Raising a lower bound a few operators at a time: 6 electrons in 5 orbitals of formyl fluoride with its C–H bond stretched to 2.35 Å

Formyl fluoride (CHFO, SMILES O=CF), with its C–H bond stretched from 1.10 to 2.35 Å. Bond lengths in Å: C–F 1.34. We keep 6 electrons in 5 localized RHF/def2-SVP orbitals, and freeze the other 18. Filled in the mean field: 1 = σ(C–F), 2 = σ(C–H), 3 = p(O). Empty: 4 = σ*(C–H), 5 = σ*(C–F).

Let a_p and b_p remove an up and a down electron from orbital p, and E_pq = a_p†a_q + b_p†b_q. Then H = Σ h_pq E_pq + ½ Σ (pq|rs) (E_pq E_rs − δ_qr E_ps) is defined by these rounded integrals, with h_pq = h_qp and (pq|rs) = (qp|rs) = (rs|pq). Any others are set to zero. That can drop small repulsion integrals, apart from their mean field, which we add to h. With that and the rounding, this H is only a model of the active space. Energies are in millihartree.
h11 = −3402, h22 = −2148, h33 = −2417, h44 = −1939, h55 = −2165, h12 = −238, h13 = 118, h14 = 92, h15 = −49, h23 = −180, h24 = −418, h25 = −32, h34 = 60, h35 = 76, h45 = −47
(11|11) = 921, (11|22) = 330, (11|33) = 306, (11|44) = 342, (11|55) = 694, (22|22) = 461, (22|33) = 273, (22|44) = 439, (22|55) = 357, (33|33) = 689, (33|44) = 302, (33|55) = 396, (44|44) = 458, (44|55) = 359, (55|55) = 644
(12|12) = 14, (13|13) = 5, (14|14) = 30, (15|15) = 165, (23|23) = 15, (24|24) = 162, (25|25) = 20, (34|34) = 46, (35|35) = 49, (45|45) = 34
(11|12) = 48, (11|14) = −94, (11|15) = −128, (11|23) = 23, (11|24) = 110, (11|25) = 41, (11|35) = −67, (11|45) = 88, (22|12) = 9, (22|13) = −4, (22|14) = 28, (22|15) = 48, (22|23) = 6, (22|24) = 48, (22|25) = −10, (22|34) = 44, (22|35) = −29, (22|45) = −7, (33|12) = 9, (33|13) = −10, (33|14) = −10, (33|15) = 48, (33|23) = 43, (33|24) = 70, (33|25) = −14, (33|34) = −108, (33|35) = 90, (33|45) = −57, (44|12) = 2, (44|14) = 25, (44|15) = 30, (44|23) = −3, (44|24) = 3, (44|25) = −6, (44|34) = 39, (44|35) = −17, (44|45) = −7, (55|12) = 40, (55|13) = −14, (55|14) = −53, (55|15) = −14, (55|23) = 38, (55|24) = 135, (55|25) = 16, (55|34) = −11, (55|35) = −49, (55|45) = 32
(12|13) = −2, (12|15) = 12, (12|23) = 6, (12|24) = 33, (12|25) = 10, (12|34) = −4, (12|35) = −4, (12|45) = 9, (13|14) = −2, (13|15) = −21, (13|23) = −4, (13|24) = −11, (13|25) = 2, (13|35) = 5, (13|45) = 5, (14|15) = 50, (14|23) = −6, (14|24) = −15, (14|34) = 10, (14|35) = 6, (14|45) = −11, (15|23) = 10, (15|24) = 31, (15|25) = −4, (15|34) = 5, (15|45) = −38, (23|24) = 42, (23|25) = −6, (23|34) = −10, (23|45) = −7, (24|25) = −3, (24|34) = −19, (24|35) = −17, (24|45) = −2, (25|34) = −3, (25|45) = 20, (34|35) = −36, (34|45) = 8, (35|45) = −14

E₀ is the lowest energy of this finite-basis H for 6 electrons with total spin 0. ⟨H⟩ is linear in the moments γ_pq = ⟨E_pq⟩ and Γ(pq|rs) = ⟨E_pq E_rs⟩ − δ_qr γ_ps, the spin-free one- and two-electron reduced density matrices (RDMs). As H is real, we can take the state to be real, with γ_pq = γ_qp and Γ(pq|rs) = Γ(rs|pq) = Γ(qp|sr). Minimizing ⟨H⟩ over all values of the moments that meet a chosen set of necessary conditions is a semidefinite program, and gives a lower bound (the variational 2-RDM method, or bootstrap).

Our operators are the excitations E_pq, the triplet excitations M_pq = √6 b_p†a_q, the singlet pairs S_pq = b_q a_p + b_p a_q, the triplet pairs T_pq = √6 a_q a_p, the hole pairs S† and T†, and c_p = √2 a_p and c†. The square roots only clear fractions. Averaging a state over all directions of its spin leaves γ and Γ unchanged, so we always do so, for trial states too. Then γ and Γ determine the averages of our operators' products. Normal ordering gives
⟨E_pq†E_rs⟩ = δ_pr γ_qs + Γ(qp|rs)
⟨M_pq†M_rs⟩ = 3δ_pr γ_qs − Γ(qp|rs) − 2Γ(qs|rp)
⟨S_pq†S_rs⟩ = Γ(pr|qs) + Γ(ps|qr)
For holes, add 2δ_pq w_rs + 2δ_rs w_pq − δ_ps w_rq − δ_rq w_ps to each Γ(pq|rs), where w = δ − γ.

The N-representability conditions that we impose are:
- Sum rules, two for the number of electrons and one for the total spin: Σ γ_pp = 6, Σ_r Γ(pq|rr) = 5γ_pq and Σ_r Γ(pr|rq) = −γ_pq.
- Box bounds: 0 ≤ γ_pp ≤ 2, 0 ≤ Γ(pp|qq) ≤ 4, and any other γ is within ±1 and Γ within ±2.
- ⟨A†A⟩ ≥ 0 for each single operator A above.
- The square O†O has ⟨O†O⟩ ≥ 0 for every real combination O of the operators in a chosen basis, so that their moment matrix ⟨A†B⟩ is positive semidefinite. It has a block for each type of operator, and the constant 1 counts as type E. Complete blocks give the P (S, T), Q (S†, T†) and G (E, M) conditions.

This H is small enough to diagonalize, so we do that first. To make a trial state, we take the main kets of the exact lowest state, and optimize and round their amplitudes. This trial state, which we don't normalize, gives an upper bound. In its kets, pq creates the singlet pair a_p†b_q† + a_q†b_p†, and pp creates a_p†b_p†.
ψ = 500|11 22 33⟩ − 176|11 33 44⟩ − 49|11 23 44⟩ − 34|12 33 44⟩ − 33|22 33 55⟩ − 27|11 22 44⟩ + 14|11 22 45⟩ − 13|11 22 55⟩ − 13|22 33 45⟩ + 12|13 22 44⟩ − 11|22 33 44⟩ + 11|33 44 55⟩ − 9|11 24 33⟩ + 5|11 44 55⟩ − 4|11 22 35⟩ + 4|11 24 35⟩ − 4|15 24 33⟩ + 4|25 33 44⟩ − 3|11 25 44⟩ + 3|13 22 45⟩ + 3|14 25 33⟩ + 3|14 33 55⟩ + 3|15 22 33⟩ + 3|22 44 55⟩ + 3|23 44 55⟩
Its energy is U ≈ −10380.006, and its correlation energy, counted from its first ket, is 85. The orbitals hold 1.98, 1.76, 1.97, 0.27 and 0.01 electrons, each rounded separately. By the gap we mean U minus the lower bound, and by a gain or loss a rise or fall of the lower bound. We also solve with complete blocks beforehand, and use that bound and E₀ to judge our progress and decide when to stop.

We start from 25 operators, and add 37 by a quick search that, after each solve, takes the candidate with the highest estimated gain per operator. That gives this basis:
Complete blocks: S, T
Block E: E15, E24, E31, E35, E42, E51
Block M: M11, M12, M13, M14, M15, M23, M24, M32, M33, M51
Block S†: all but S13†, S25† and S55†
Block T†: all but T34†
The bound is then −10402.90.

At each step we look for single operators or small groups that would rule out the current minimizer, and shortlist them, mainly by cheap estimates that use ψ. We try each candidate by solving again, and keep the one that raises the bound most per operator. Those that we show or work through are picked afterwards: the winner, and a sample that favours large gains and violations. Choices are made before rounding, and ties or very near ties are broken arbitrarily. Gains, losses and computed bounds follow from the rounded gaps, so a very small gain or loss shows as zero. Moments, matrix entries, weights and other diagnostics are each rounded from unrounded values, so they can disagree in the last digits, or show as zero when small. Numbers are computed in floating point unless they are called proved. Proved bounds are rounded outwards, and the windows between them come from the printed numbers, as do percentages. By the minimizer we mean the optimal moments, taken near their analytic centre if they aren't unique.

In tables, O combines the new operators, and perhaps some already in the basis, so that its square has a negative average at the minimizer.

Steps 1 and 2, showing only what we keep:
step | gap | add | O | ⟨O†O⟩ | in ψ | gain
1 | 22.89 | S55† | S11† + 0.6 S33† + 0.1 S55† | −0.046 | 0.013 | 7.03
2 | 15.86 | S25† | S11† + 0.9 S12† + 0.6 S25† | −0.10 | 0.10 | 3.83

The dual solution is a certificate: it writes ⟨H⟩ as the bound plus nonnegative terms, such as weighted squares. A term's slack is its value in ψ, so the slacks add up to the gap and show where the bound, or ψ, falls short. In a tight certificate, an operator's square can therefore have a large weight only if the operator nearly annihilates ψ. A certificate's split into squares isn't unique, so squares that we quote in different places can come from different splits.

Step 3. The gap is 12.03. We try 42 candidates, and show 7.
Slack in each block or other part of the certificate, leaving out any that rounds to zero: single operators 0.2, E 1.0, M 1.2, S 3.4, S† 2.6, T 2.2, T† 1.4.
The off-diagonal moments that lower the minimizer's energy most, relative to ψ, are Γ(33|35) = −0.07 (−0.01 in ψ; coefficient 180 in ⟨H⟩, counting every term with this moment), γ35 = −0.06 (−0.01 in ψ; coefficient 152 in ⟨H⟩) and Γ(15|15) = −0.160 (−0.129 in ψ; coefficient 165 in ⟨H⟩).
add | O | ⟨O†O⟩ | in ψ | gain
E13 | E15 − 0.7 E13 + 0.1 E51 | −0.011 | 0.016 | 0.35
E25, E43, E45 | E25 − 0.7 E45 + 0.02 E43 | −0.025 | 0.011 | 2.01
M35 | M11 + 0.7 M35 | −0.018 | 0.033 | 0.52
M41 | M15 + 0.4 M14 − 0.1 M51 − 0.06 M41 | −0.011 | 0.016 | 0.90
M43 | M15 + 0.5 M14 − 0.1 M51 − 0.07 M43 | −0.015 | 0.035 | 0.47
S13† | S13† + 0.9 S22† + 0.4 S44† | −0.11 | 0.013 | 1.53
T34† | T34† + 0.9 T23† | −0.064 | 0.010 | 2.07
We keep T34†, which puts a triplet pair into p(O) and σ*(C–H). Since T34† puts an electron into the nearly full p(O), it nearly annihilates ψ, and its square averages to only 0.0083 there. The new certificate has T34† in the square of T34† + 0.22 T23† − 0.13 T24† − 0.06 T25† + …, with weight 85, and its cross terms with T34† supply −11 of the coefficient −14 of Γ(23|54) in ⟨H⟩.

Step 4. The gap is 9.96. We try 41 candidates, and show 11.
(a) The minimizer has Γ(14|34) = −0.09 (−0.04 in ψ; coefficient 20 in ⟨H⟩). For A = S13†, B = S22† and C = S44†,
⟨A†A⟩ = 2 − γ11 − γ33 + Γ(11|33) + Γ(13|31) = 0.01
⟨A†B⟩ = 2Γ(12|32) = 0.017, ⟨B†B⟩ = 4 − 4γ22 + 2Γ(22|22) = 0.43
⟨A†C⟩ = 2Γ(14|34) = −0.18, ⟨B†C⟩ = 2Γ(24|24) = −1.21, ⟨C†C⟩ = 4 − 4γ44 + 2Γ(44|44) = 3.43
So O = A + 0.9B + 0.4C has ⟨O†O⟩ = −0.078, against 0.013 in ψ.
Adding S13† gains 1.46.
(b) The minimizer has Γ(11|45) = 0.010 (−0.005 in ψ; coefficient 176 in ⟨H⟩) and Γ(14|15) = −0.079 (−0.044 in ψ; coefficient 100 in ⟨H⟩). For A = M15, B = M14, C = M51 and D = M41,
⟨A†A⟩ = 3γ55 − 2Γ(11|55) − Γ(15|51) = 0.0419
⟨A†B⟩ = 3γ45 − 2Γ(11|45) − Γ(14|51) = 0.0041, ⟨B†B⟩ = 3γ44 − 2Γ(11|44) − Γ(14|41) = 0.063
⟨A†C⟩ = −3Γ(15|15) = 0.434, ⟨B†C⟩ = −3Γ(14|15) = 0.238, ⟨C†C⟩ = 3γ11 − 2Γ(11|55) − Γ(15|51) = 5.92
⟨A†D⟩ = −3Γ(14|15) = 0.238, ⟨B†D⟩ = −3Γ(14|14) = 0.18, ⟨C†D⟩ = −2Γ(11|45) − Γ(14|51) = −0.01, ⟨D†D⟩ = 3γ11 − 2Γ(11|44) − Γ(14|41) = 5.16
So O = A + 0.4B − 0.1C − 0.06D has ⟨O†O⟩ = −0.010, against 0.016 in ψ.
Adding M41 gains 0.94.
Gains from other candidates: E13 → 0.45; E41 → 0.84; M21 → 0.58; M22 → 0.28; M34 → 0.08; M35, M42 and M43 → 1.28; M41, M42 and M43 → 2.07; M42 and M43 → 0.73; M53 → 0.15.
We keep S13†, which puts a singlet pair into σ(C–F) and p(O). To see why S13† and S44† go together, note that S13†|13 22 44⟩ = −S44†|11 22 33⟩. These kets have amplitudes 12 and 500 in ψ, so they cancel in S13† + 0.024 S44†. Its square averages to 0.00038 in ψ, against 0.0023 for S13† alone. The new certificate has S13† in the square of S13† + 0.46 S11† − 0.44 S15† + 0.44 S35† + …, with weight 63, and its cross terms with S13† supply −55 of the coefficient −134 of Γ(11|35) in ⟨H⟩.

Step 5. The gap is 8.50. We try 40 candidates, and show 12.
Terms with most slack, taking at most one from each block: the square of S25 + 0.81 S45 − 0.47 S15 + 0.31 S55 + … with weight 79 has 1.3; the square of E15 − 0.33 E35 + 0.17 E24 − 0.16 E31 + … with weight 246 has 0.9.
(a) The minimizer has Γ(14|45) = −0.015 (0.000 in ψ; coefficient −22 in ⟨H⟩). For A = M15, B = M44 and C = M51,
⟨A†A⟩ = 3γ55 − 2Γ(11|55) − Γ(15|51) = 0.0403
⟨A†B⟩ = −2Γ(14|45) − Γ(15|44) = 0.0128, ⟨B†B⟩ = 3γ44 − 3Γ(44|44) = 0.0180
⟨A†C⟩ = −3Γ(15|15) = 0.448, ⟨B†C⟩ = −2Γ(14|45) − Γ(15|44) = 0.013, ⟨C†C⟩ = 3γ11 − 2Γ(11|55) − Γ(15|51) = 5.91
So O = A − 0.6B − 0.07C has ⟨O†O⟩ = −0.0012, against 0.0083 in ψ.
Adding M44 gains 0.11.
(b) The minimizer has Γ(14|51) = −0.007 (0.000 in ψ; coefficient 100 in ⟨H⟩) and Γ(15|15) = −0.149 (−0.129 in ψ; coefficient 165 in ⟨H⟩). For A = E15, B = E14 and C = E51,
⟨A†A⟩ = γ55 + Γ(15|51) = 0.0152
⟨A†B⟩ = γ45 + Γ(14|51) = −0.0044, ⟨B†B⟩ = γ44 + Γ(14|41) = 0.0179
⟨A†C⟩ = Γ(15|15) = −0.149, ⟨B†C⟩ = Γ(14|15) = −0.072, ⟨C†C⟩ = γ11 + Γ(15|51) = 1.97
So O = A + 0.6B + 0.1C has ⟨O†O⟩ = −0.0024, against 0.0061 in ψ.
Adding E14 gains 0.73.
(c) For A = M11 and B = M21,
⟨A†A⟩ = 3γ11 − 3Γ(11|11) = 0.017
⟨A†B⟩ = −3Γ(11|12) = −0.130, ⟨B†B⟩ = 3γ11 − 2Γ(11|22) − Γ(12|21) = 0.67
So O = A + 0.2B has ⟨O†O⟩ = −0.0082, against 0.0025 in ψ.
Adding M21 gains 0.87.
Gains from other candidates: E25 → 0.11; E34 → 0.12; E45 → 0.05; M21 and M22 → 1.43; M41, M42 and M43 → 1.65; M42 → 0.20; M42 and M43 → 0.46; M53 → 0.22; M55 → 0.13.
We keep M21, which moves an electron from σ(C–F) to σ(C–H) and flips its spin. Note that M11|12 33 44⟩ = −M21|11 33 44⟩. These kets have amplitudes −34 and −176 in ψ, so they cancel in M11 + 0.19 M21. Its square averages to 0.0025 in ψ, against 0.029 for M11 alone. The new certificate has M21 in the square of M11 + 0.26 M13 + 0.18 M21 − 0.08 M33 + …, with weight 101, and its cross terms with M21 supply 2.8 of the coefficient 18 of Γ(12|33) in ⟨H⟩.

Step 6. The gap is 7.63. We try 36 candidates, and show 9.
Slack by part: E 1.2, M 0.6, S 2.1, S† 1.9, T† 1.8.
Off the diagonal, the energy is lowered most by Γ(33|35) = −0.047 (−0.014 in ψ; coefficient 180 in ⟨H⟩), γ35 = −0.043 (−0.013 in ψ; coefficient 152 in ⟨H⟩), Γ(11|15) = 0.026 (0.011 in ψ; coefficient −256 in ⟨H⟩) and Γ(15|24) = −0.09 (−0.04 in ψ; coefficient 62 in ⟨H⟩).
The minimizer has Γ(14|51) = −0.009 (0.000 in ψ; coefficient 100 in ⟨H⟩) and Γ(15|15) = −0.146 (−0.129 in ψ; coefficient 165 in ⟨H⟩). For A = E15, B = E14, C = E51 and D = E42,
⟨A†A⟩ = γ55 + Γ(15|51) = 0.0158
⟨A†B⟩ = γ45 + Γ(14|51) = −0.0077, ⟨B†B⟩ = γ44 + Γ(14|41) = 0.024
⟨A†C⟩ = Γ(15|15) = −0.1462, ⟨B†C⟩ = Γ(14|15) = −0.058, ⟨C†C⟩ = γ11 + Γ(15|51) = 1.97
⟨A†D⟩ = Γ(15|24) = −0.095, ⟨B†D⟩ = Γ(14|24) = 0.097, ⟨C†D⟩ = Γ(15|42) = 0.04, ⟨D†D⟩ = γ22 + Γ(24|42) = 1.73
So O = A + 0.4B + 0.1C + 0.03D has ⟨O†O⟩ = −0.0023, against 0.0067 in ψ.
Adding E14 gains 0.57.
Other candidates:
add | O | ⟨O†O⟩ | in ψ | gain
E21 | E35 − 0.4 E24 − 0.4 E31 − 0.3 E21 − 0.19 E42 | −0.0027 | 0.016 | 0.04
E23 | E15 + 0.3 E23 + 0.1 E51 | −0.012 | 0.028 | 0.62
E25 | E25 − 0.5 E24 + 0.5 E35 + 0.4 E31 − 0.2 E42 | −0.0064 | 0.012 | 0.09
E53 | E35 − 0.5 E24 + 0.3 E31 − 0.2 E42 + 0.06 E53 | −0.0054 | 0.0086 | 0.24
M22 | M22 − 0.2 M21 − 0.2 M23 | −0.013 | 0.0089 | 0.56
M41 | M15 + 0.8 M33 + 0.3 M14 + 0.2 M23 − 0.08 M51 − 0.04 M41 | −0.0024 | 0.0086 | 0.12
M42 | M15 − 0.7 M24 + 0.3 M42 − 0.1 M51 | −0.049 | 0.077 | 0.20
M42, M43 | M24 − 0.8 M15 − 0.4 M42 + 0.1 M43 | −0.063 | 0.072 | 0.43
We keep E23, which moves an electron from p(O) to σ(C–H).

Step 7. The gap is 7.01. We try 38 candidates, and show 9.
add | O | ⟨O†O⟩ | in ψ | gain
E14 | E15 + 0.8 E14 + 0.7 E24 + 0.24 E42 + 0.1 E51 | −0.0085 | 0.0071 | 0.46
E25, E41, E53 | E25 − 0.9 E35 − 0.1 E41 − 0.05 E53 | −0.020 | 0.016 | 0.88
M22 | M22 − 0.3 M23 − 0.2 M21 | −0.015 | 0.0053 | 0.58
M31 | M11 + 0.5 M31 + 0.3 M21 + 0.24 M13 | −0.0051 | 0.0076 | 0.17
M34 | M33 + 0.5 M15 + 0.29 M23 + 0.28 M34 + 0.07 M24 − 0.04 M51 | −0.00075 | 0.0049 | 0.05
M41 | M15 + 0.9 M33 + 0.28 M23 + 0.24 M14 − 0.08 M51 − 0.04 M41 | −0.0012 | 0.0081 | 0.06
M42 | M15 − 0.7 M24 + 0.3 M42 − 0.1 M51 | −0.042 | 0.077 | 0.15
M42, M43 | M24 − 0.8 M15 − 0.4 M42 + 0.1 M43 | −0.070 | 0.072 | 0.46
M55 | M55 + 0.5 M11 − 0.1 M12 + 0.1 M21 | −0.0024 | 0.011 | 0.11
We keep M22, which flips the spin in σ(C–H). Note that M22|11 23 44⟩ = M23|11 33 44⟩. These kets have amplitudes −49 and −176 in ψ, so they cancel in M22 − 0.28 M23. Its square averages to 0.030 in ψ, against 0.078 for M22 alone. The new certificate has M22 in the square of M22 + 0.33 M33 + 0.2 M12 − 0.13 M23 − 0.07 M24 + …, with weight 44, and its cross terms with M22 supply 18 of the coefficient 96 of Γ(22|24) in ⟨H⟩.

Step 8. The gap is 6.43. We try 36 candidates, and show 8.
add | O | ⟨O†O⟩ | in ψ | gain
1 | E35 − 0.4 E24 − 0.18 E42 − 0.02 E51 + 0.04 | −0.0012 | 0.0072 | 0.23
E34 | E15 − 0.5 E34 − 0.3 E24 + 0.08 E51 | −0.0050 | 0.0067 | 0.10
E41 | E35 − 0.5 E24 − 0.2 E42 + 0.1 E41 | −0.019 | 0.010 | 0.46
E53 | E35 − 0.4 E24 − 0.2 E42 + 0.06 E53 | −0.0056 | 0.0077 | 0.26
M25 | M22 + 0.5 M25 − 0.25 M23 − 0.2 M21 − 0.05 M24 | −0.0033 | 0.0059 | 0.04
M34 | M33 + 0.32 M23 + 0.14 M32 + 0.14 M34 + 0.1 M12 + 0.04 M24 | −0.00029 | 0.0026 | 0.05
M41, M42, M43 | M24 − 0.9 M15 − 0.4 M42 + 0.1 M41 + 0.1 M43 | −0.068 | 0.037 | 0.88
M42, M43 | M15 − 0.8 M24 + 0.3 M42 − 0.1 M43 − 0.1 M51 | −0.072 | 0.044 | 0.41
We keep E41, which moves an electron from σ(C–F) to σ*(C–H).

Step 9. The gap is 5.97. We try 37 candidates, and show 12.
(a) The minimizer has γ33 = 1.965 (1.973 in ψ). For A = M33, B = M23 and C = M53,
⟨A†A⟩ = 3γ33 − 3Γ(33|33) = 0.0531
⟨A†B⟩ = −3Γ(23|33) = −0.1826, ⟨B†B⟩ = 3γ33 − 2Γ(22|33) − Γ(23|32) = 0.646
⟨A†C⟩ = −3Γ(33|35) = 0.126, ⟨B†C⟩ = −Γ(23|35) − 2Γ(25|33) = 0.00, ⟨C†C⟩ = 3γ33 − 2Γ(33|55) − Γ(35|53) = 5.87
So O = A + 0.3B − 0.02C has ⟨O†O⟩ = −0.0010, against 0.0028 in ψ.
Adding M53 gains 0.13.
(b) The minimizer has Γ(14|51) = −0.008 (0.000 in ψ; coefficient 100 in ⟨H⟩). For A = E15, B = E14, C = E51 and D = E41,
⟨A†A⟩ = γ55 + Γ(15|51) = 0.01526
⟨A†B⟩ = γ45 + Γ(14|51) = −0.00477, ⟨B†B⟩ = γ44 + Γ(14|41) = 0.0210
⟨A†C⟩ = Γ(15|15) = −0.1389, ⟨B†C⟩ = Γ(14|15) = −0.052, ⟨C†C⟩ = γ11 + Γ(15|51) = 1.97
⟨A†D⟩ = Γ(14|15) = −0.052, ⟨B†D⟩ = Γ(14|14) = −0.043, ⟨C†D⟩ = Γ(14|51) = −0.01, ⟨D†D⟩ = γ11 + Γ(14|41) = 1.72
So O = A + 0.5B + 0.08C + 0.04D has ⟨O†O⟩ = −0.0012, against 0.0018 in ψ.
Adding E14 gains 0.51.
Gains from other candidates: E25 and E43 → 0.26; E33 → 0.20; E53 → 0.26; E55 → 0.05; M34 → 0.05; M41, M42 and M43 → 0.67; M42 → 0.21; M42 and M43 → 0.28; M54 → 0.10; M55 → 0.01.
We keep E14, which moves an electron from σ*(C–H) to σ(C–F). Since E14 puts an electron into the nearly full σ(C–F), it nearly annihilates ψ, and its square averages to only 0.013 there. The new certificate has E14 in the square of E15 + 0.26 E14 − 0.22 E35 + 0.21 E24 + …, with weight 289.

Step 10. The gap is 5.46. We try 35 candidates, and show 12.
Terms with most slack: the square of T34† − 0.47 T15† + 0.39 T23† − 0.23 T24† + … with weight 66 has 0.7; the square of S45 + 0.57 S25 − 0.56 S15 + 0.42 S55 + … with weight 75 has 0.6.
(a) The minimizer has Γ(24|35) = 0.08 (0.03 in ψ; coefficient −34 in ⟨H⟩). For A = E35, B = E24, C = E42 and D = E53,
⟨A†A⟩ = γ55 + Γ(35|53) = 0.0070
⟨A†B⟩ = Γ(24|53) = −0.0265, ⟨B†B⟩ = γ44 + Γ(24|42) = 0.233
⟨A†C⟩ = Γ(24|35) = 0.0845, ⟨B†C⟩ = Γ(24|24) = −0.602, ⟨C†C⟩ = γ22 + Γ(24|42) = 1.726
⟨A†D⟩ = Γ(35|35) = −0.084, ⟨B†D⟩ = Γ(24|35) = 0.085, ⟨C†D⟩ = Γ(24|53) = −0.03, ⟨D†D⟩ = γ33 + Γ(35|53) = 1.96
So O = A − 0.3B − 0.14C + 0.05D has ⟨O†O⟩ = −0.0022, against 0.0031 in ψ.
Adding E53 gains 0.28.
(b) The minimizer has γ33 = 1.965 (1.973 in ψ). For A = M33, B = M23 and C = M53,
⟨A†A⟩ = 3γ33 − 3Γ(33|33) = 0.0542
⟨A†B⟩ = −3Γ(23|33) = −0.1844, ⟨B†B⟩ = 3γ33 − 2Γ(22|33) − Γ(23|32) = 0.649
⟨A†C⟩ = −3Γ(33|35) = 0.128, ⟨B†C⟩ = −Γ(23|35) − 2Γ(25|33) = 0.003, ⟨C†C⟩ = 3γ33 − 2Γ(33|55) − Γ(35|53) = 5.87
So O = A + 0.3B − 0.02C has ⟨O†O⟩ = −0.00084, against 0.0028 in ψ.
Adding M53 gains 0.14.
Gains from other candidates: the constant → 0.20; E12 → 0.08; E22, E25 and E43 → 0.29; E25 and E43 → 0.18; E34 → 0.06; E34 and E53 → 0.53; M25 → 0.08; M41 → 0.02; M41, M42 and M43 → 0.41; M43 → 0.02.
We keep E53, which moves an electron from p(O) to σ*(C–F).

Step 11. The gap is 5.18. We try 34 candidates, and show 9.
add | O | ⟨O†O⟩ | in ψ | gain
1 | E35 − 0.21 E24 − 0.12 E42 + 0.05 E53 + 0.03 E41 + 0.03 | −0.00063 | 0.0036 | 0.20
E11 | E35 − 0.9 E15 − 0.07 E42 − 0.06 E51 + 0.04 E53 + 0.03 E11 | −0.0013 | 0.0068 | 0.20
E34 | E35 − 0.9 E34 − 0.8 E24 − 0.23 E42 + 0.1 E53 | −0.0069 | 0.0092 | 0.25
E45 | E35 − 0.23 E24 + 0.2 E45 − 0.12 E42 + 0.045 E53 + 0.03 E41 | −0.00018 | 0.0026 | 0.04
M25 | M22 + 0.7 M25 − 0.25 M23 − 0.2 M21 | −0.0061 | 0.0093 | 0.07
M31 | M11 + 0.3 M13 + 0.3 M31 + 0.27 M21 + 0.1 M15 − 0.1 M32 | −0.00092 | 0.0057 | 0.03
M41, M42, M43 | M15 − M24 + 0.36 M42 − 0.1 M41 − 0.1 M43 − 0.1 M51 | −0.026 | 0.010 | 0.38
M53 | M33 + 0.3 M23 + 0.15 M32 − 0.02 M53 | −0.0014 | 0.0026 | 0.12
M55 | M33 − 0.8 M55 + 0.4 M23 + 0.4 M32 + 0.3 M12 + 0.07 M21 | −0.0040 | 0.013 | 0.03
We keep E34, which moves an electron from σ*(C–H) to p(O). The operator E34 + 0.3 E24 puts an electron into the combination of orbitals φ3 + 0.3φ2 (where φ_p is orbital p), which already holds 1.99 electrons. So its square averages to only 0.0038 in ψ, against 0.024 for E34 alone. The new certificate has E34 in the square of E35 − 0.56 E34 − 0.49 E24 − 0.15 E42 + …, with weight 58, and its cross terms with E34 supply −64 of the coefficient −72 of Γ(34|53) in ⟨H⟩.

Step 12. The gap is 4.93. We try 33 candidates, and show 8.
Slack by part: E 0.59, M 0.55, S 1.29, S† 1.45, T† 1.05.
add | O | ⟨O†O⟩ | in ψ | gain
1 | E35 − 0.9 E15 − 0.07 E42 − 0.07 E51 + 0.04 E53 + 0.06 | −0.0020 | 0.0071 | 0.19
E25, E33, E43 | E35 + 0.8 E24 − 0.6 E25 + 0.25 E42 − 0.1 E43 + 0.03 E33 | −0.016 | 0.0064 | 0.53
E33 | E35 − 0.9 E15 − 0.07 E42 − 0.07 E51 + 0.04 E53 + 0.03 E33 | −0.0023 | 0.0070 | 0.18
E43 | E35 + 0.7 E24 + 0.2 E42 − 0.1 E43 | −0.0074 | 0.0075 | 0.16
M35 | M33 + 0.3 M23 − 0.3 M35 + 0.2 M32 − 0.1 M13 | −0.00064 | 0.0029 | 0.04
M41, M42, M43 | M15 − 0.9 M24 + 0.3 M42 − 0.1 M43 − 0.08 M41 − 0.08 M51 | −0.026 | 0.0070 | 0.45
M42 | M11 + M22 + M33 − 0.6 M14 − 0.6 M24 + 0.17 M42 | −0.0064 | 0.023 | 0.14
M45 | M22 + 0.9 M45 + 0.5 M11 − 0.3 M23 | −0.0062 | 0.030 | 0.16
We keep the constant.

Step 13. The gap is 4.74. We try 32 candidates, and show 4.
add | O | ⟨O†O⟩ | in ψ | gain
E43 | E35 + 0.7 E24 + 0.2 E42 − 0.1 E43 | −0.0056 | 0.0075 | 0.21
M31 | M11 + 0.4 M31 + 0.3 M13 + 0.3 M21 − 0.1 M32 | −0.0012 | 0.0062 | 0.04
M35 | M22 − 0.23 M23 + 0.2 M35 − 0.16 M21 + 0.1 M12 − 0.07 M24 | −0.00083 | 0.0050 | 0.02
M45 | M22 + 0.9 M45 + 0.6 M11 − 0.3 M23 | −0.0083 | 0.029 | 0.15
We keep E43, which moves an electron from p(O) to σ*(C–H).

Step 14. The gap is 4.53. We try 31 candidates, and show 10.
The minimizer has Γ(44|55) = 0.023 (0.006 in ψ) and Γ(24|53) = −0.016 (−0.006 in ψ; coefficient −34 in ⟨H⟩). For A = M22, B = M45, C = M11 and D = M23,
⟨A†A⟩ = 3γ22 − 3Γ(22|22) = 0.068
⟨A†B⟩ = −Γ(22|45) − 2Γ(24|52) = −0.0102, ⟨B†B⟩ = 3γ55 − 2Γ(44|55) − Γ(45|54) = 0.011
⟨A†C⟩ = −Γ(11|22) − 2Γ(12|21) = −0.020, ⟨B†C⟩ = −Γ(11|45) − 2Γ(14|51) = 0.006, ⟨C†C⟩ = 3γ11 − 3Γ(11|11) = 0.030
⟨A†D⟩ = 3γ23 − 3Γ(22|23) = 0.170, ⟨B†D⟩ = −Γ(23|54) − 2Γ(24|53) = 0.032, ⟨C†D⟩ = −Γ(11|23) − 2Γ(12|31) = 0.014, ⟨D†D⟩ = 3γ33 − 2Γ(22|33) − Γ(23|32) = 0.66
So O = A + B + 0.5C − 0.3D has ⟨O†O⟩ = −0.014, against 0.035 in ψ.
Adding M45 gains 0.11.
Gains from other candidates: E11 → 0.02; E12 → 0.04; E22 → 0.07; E25 → 0.15; E44 → 0.13; M25 → 0.05; M41, M42 and M43 → 0.39; M41 and M43 → 0.13; M44 → 0.04.
We keep E25, which moves an electron from σ*(C–F) to σ(C–H).

Step 15. The gap is 4.38. We try 30 candidates, and show 8.
add | O | ⟨O†O⟩ | in ψ | gain
E22, E44, E55 | (no short one found with round coefficients and a sizeable violation) | – | – | 0.51
E44 | E15 + 0.47 E24 + 0.2 E42 + 0.08 E51 − 0.05 E43 − 0.05 E44 | −0.00042 | 0.0023 | 0.15
E45 | E35 + 0.8 E45 − 0.3 E34 − 0.04 E43 + 0.04 E53 | −0.0037 | 0.010 | 0.04
M31 | M11 + 0.4 M31 + 0.3 M13 + 0.3 M21 − 0.2 M12 | −0.00071 | 0.0074 | 0.03
M34, M41, M43 | M15 + 0.6 M34 + 0.15 M24 − 0.08 M51 − 0.05 M41 − 0.04 M43 | −0.0048 | 0.0078 | 0.16
M35 | M22 + 0.5 M35 − 0.2 M23 − 0.17 M21 − 0.07 M24 | −0.0055 | 0.0082 | 0.03
M41, M42, M43 | M15 − M24 + 0.36 M42 − 0.1 M41 − 0.1 M43 − 0.1 M51 | −0.021 | 0.010 | 0.38
M41, M43 | M15 + 0.5 M14 + 0.1 M24 − 0.08 M51 − 0.04 M43 − 0.03 M41 | −0.0040 | 0.0076 | 0.14
We keep E22, E44 and E55. The sum E22 + E44 counts the electrons in σ(C–H) and σ*(C–H) together, and that number fluctuates much less than its parts: its variance is 0.042 in ψ, against 0.40 for E22 alone. The new certificate has E22 in the square of E24 − 0.39 E44 − 0.34 E22 + 0.7 + …, with weight 93.

Step 16. The gap is 3.87. We try 27 candidates, and show 7.
Off the diagonal, the energy is lowered most by Γ(33|34) = 0.012 (−0.003 in ψ; coefficient −216 in ⟨H⟩), γ24 = −0.016 (−0.020 in ψ; coefficient −836 in ⟨H⟩), Γ(33|35) = −0.026 (−0.014 in ψ; coefficient 180 in ⟨H⟩) and Γ(15|15) = −0.141 (−0.129 in ψ; coefficient 165 in ⟨H⟩).
add | O | ⟨O†O⟩ | in ψ | gain
E52 | E25 − 0.6 E15 − 0.3 E14 − 0.06 E51 − 0.05 E41 + 0.03 E52 | −0.0010 | 0.0034 | 0.15
M34, M42 | M15 + 0.9 M24 + 0.7 M14 + 0.5 M34 − 0.2 M42 − 0.1 M51 | −0.010 | 0.016 | 0.12
M35 | M22 + 0.4 M35 − 0.25 M23 − 0.2 M21 − 0.07 M24 | −0.0022 | 0.0046 | 0.02
M35, M42 | M15 + 0.8 M24 + 0.7 M14 − 0.6 M35 − 0.22 M42 − 0.1 M51 | −0.014 | 0.017 | 0.11
M42 | M15 + 0.7 M14 + 0.6 M24 − 0.15 M42 − 0.08 M51 | −0.0036 | 0.010 | 0.07
M44 | M22 + 0.6 M33 + 0.6 M44 + 0.3 M12 + 0.3 M32 − 0.1 M21 | −0.0020 | 0.012 | 0.07
M55 | M55 − 0.4 M22 − 0.4 M32 − 0.3 M12 | −0.0049 | 0.017 | 0.07
We keep E52, which moves an electron from σ(C–H) to σ*(C–F).

Steps 17 to 22, showing only what we keep:
step | gap | add | O | ⟨O†O⟩ | in ψ | gain
17 | 3.72 | M45 | M11 + 0.7 M45 − 0.5 M22 − 0.5 M33 + 0.34 M21 + 0.2 M13 | −0.0032 | 0.016 | 0.13
18 | 3.59 | E54 | E15 + 0.9 E25 − 0.1 E34 + 0.07 E51 − 0.06 E54 + 0.04 E42 | −0.00023 | 0.0022 | 0.10
19 | 3.49 | E45 | E25 + 0.7 E45 + 0.2 E31 − 0.02 E41 | −0.0026 | 0.0071 | 0.13
20 | 3.36 | M42 | M15 + 0.6 M24 + 0.5 M14 − 0.2 M42 − 0.08 M51 | −0.016 | 0.015 | 0.09
21 | 3.27 | M35, M41, M43 | M24 − 0.8 M35 − 0.35 M42 + 0.07 M41 + 0.07 M43 | −0.018 | 0.0059 | 0.30
22 | 2.972 | E11 | E11 + E55 − 0.7 E31 − 0.2 E35 − 2 | −0.00080 | 0.0077 | 0.106

With 26 operators added, the bound is −10382.872 and the gap is 2.866. We stop here, because little is left to gain in this way.

Gains from completing one block: E → 0.250; M → 0.316.
Completing every block, which gives all of P, Q and G, would leave a gap of 2.360. Adding the T1 and T2 conditions as well, ⟨O†O + OO†⟩ ≥ 0 for every cubic O, would leave 0.569.

The sum-of-squares certificate for the conditions that we chose, rounded to rational numbers and verified in exact arithmetic, proves E₀ ≥ −10382.873. These are some of its main squares:
weight | operator | slack
451 | E15 + 0.27 E14 + 0.12 E24 + 0.28 + … | 0.27
214 | T15† + 0.41 T14† + 0.18 T25† − 0.1 T35† + … | 0.16
198 | S11† − 0.37 S15† − 0.28 S14† + 0.15 S13† + … | 0.12
97 | E24 + 0.41 E55 + 0.38 E42 − 0.36 E44 + … | 0.31
33 | S22† + 0.45 S34† + 0.36 S44† + 0.3 S14† + … | 0.07
15 | M22 − 0.93 M24 + 0.3 M42 + 0.25 M11 + … | 0.09

With the trial state, we have proved −10382.873 ≤ E₀ ≤ −10380.005, a window of 2.868, or 3.4% of ψ's correlation energy. Our earlier diagonalization gave E₀ ≈ −10380.572, so the lower bound is off by 2.301 and the upper by 0.567.